Quantum Max Cut on a graph with 7 vertices and 14 edges

On 7 qubits, hᵢⱼ = (1 − SWAPᵢⱼ)/2 projects on a singlet. Bound the top eigenvalue λ of Σ hᵢⱼ over the 14 edges 1–2, 1–3, 1–6, 2–3, 2–6, 3–4, 3–5, 3–7, 4–5, 4–6, 4–7, 5–6, 5–7, 6–7.

Bounds are rounded outwards (lower ones down, upper ones up). Percentages come from the printed bounds, and the share of λ that the matching achieves is rounded down.

Any state's score bounds λ from below. A maximum cut, {1,2,4,5,7} | {3,6}, misses 1–2, 4–5, 4–7, 5–7, and scores 10/2 as a product state. Singlets on the matching 1–6, 3–7, 4–5 leave 1/4 on the other edges, and score 3 + 11/4 = 5.75.

From above, a star of d edges has Σh ≤ (d+1)/2, so the positive parts of 2⟨h⟩ − 1 form a fractional matching. Its dual, yᵢ + yⱼ ≥ 1 with y = 1/2 on every vertex, gives λ ≤ (14 + 3.5)/2 = 8.75.

Squares of Hermitian operators are nonnegative, and expand by h² = h and {hᵢⱼ, hᵢₖ} = (hᵢⱼ + hᵢₖ − hⱼₖ)/2. Images are under the 24 symmetries generated by (5 7), (1 2), (4 5) and (3 6).
  (7 − 3(h₁₃ + h₂₃) − 2(h₃₄ + h₃₅ + h₃₇))² = 49 − 19.5(h₁₃ + h₂₃) − 14(h₃₄ + h₃₅ + h₃₇) − 4.5h₁₂ − 3(h₁₄ + h₁₅ + h₁₇ + h₂₄ + h₂₅ + h₂₇) − 2(h₄₅ + h₄₇ + h₅₇), weight 9, 2 images
  (9 − 4(h₃₄ + h₄₆) − 6(h₄₅ + h₄₇))² = 81 − 24(h₃₄ + h₄₆) − 30(h₄₅ + h₄₇) − 12(h₃₅ + h₃₇ + h₅₆ + h₆₇) − 8h₃₆ − 18h₅₇, weight 3, 3 images
  (3 − 2(h₁₂ + h₁₃ + h₂₃))² = 9 − 6(h₁₂ + h₁₃ + h₂₃), weight 16, 2 images
The weighted sum is ≥ 0, with constant 2×9×49 + 3×3×81 + 2×16×9 = 1899. Dropping non-edges, each coefficient of −h should reach 270:
  1–2: 2×9×4.5 + 2×16×6 = 273
  1–3, 1–6, 2–3, 2–6: 9×19.5 + 16×6 = 271.5
  3–4, 3–5, 3–7, 4–6, 5–6, 6–7: 9×14 + 3×24 + 2×3×12 = 270
  4–5, 4–7, 5–7: 2×9×2 + 2×3×30 + 3×18 = 270
So λ ≤ 1899/270 < 7.0334.

Diagonalization certifies 6.49999 ≤ λ ≤ 6.50001. Measured from the lower end, the stars are 35% off and these squares 8.2%. At level k of a hierarchy, a semidefinite program finds the best sum of squares of degree-k polynomials in Paulis or swaps:
  Pauli level 1 (6 moments): λ ≤ 8.3751, 29% off
  swap level 1 (20 moments): λ ≤ 6.6472, 2.3% off
  Pauli level 2 (20 moments): λ ≤ 6.5042, 0.065% off
  swap level 2 (31 moments, 0.3 s): λ ≤ 6.50001, <0.001% off

Uncertified ⟨h⟩ at swap level 1 (in brackets, one of several top eigenstates, symmetrized), for one edge of each symmetry class: 0.45 (0.00) on 1–2, 0.53 (0.67) on 1–3, 0.45 (0.39) on 3–4, 0.46 (0.50) on 4–5. The relaxation puts 7.646 on the 21 pairs within {1…7}, where a total spin ≥ 1/2 allows (7 − 1)(7 + 3)/8 = 7.5. That constraint alone gives 6.6173, closing 20% of the gap. Summed before rounding, the relaxation puts 4.095 on 3–4, 3–5, 3–7, 4–5, 4–6, 4–7, 5–6, 5–7, 6–7, whose top eigenvalue is ≈ 4.000. That constraint alone gives 6.6374, closing 7% of the gap.

Total spin 7/2 scores 0. For each lower total spin S, the top eigenvalue, and its bound from swap level 1 with ⟨hS²⟩ = S(S+1)⟨h⟩ imposed:
  S = 5/2, irrep [6,1], dimension 7 − 1 = 6: 3.5; bound 3.501
  S = 3/2, irrep [5,2], dimension 21 − 7 = 14: 6; bound 6.001
  S = 1/2, irrep [4,3], dimension 35 − 21 = 14: 6.5; bound 6.566
Only S = 1/2 has a bound reaching λ.

By the printed squares alone, the matching achieves 5.75/7.0334 ≥ 81.7% of λ.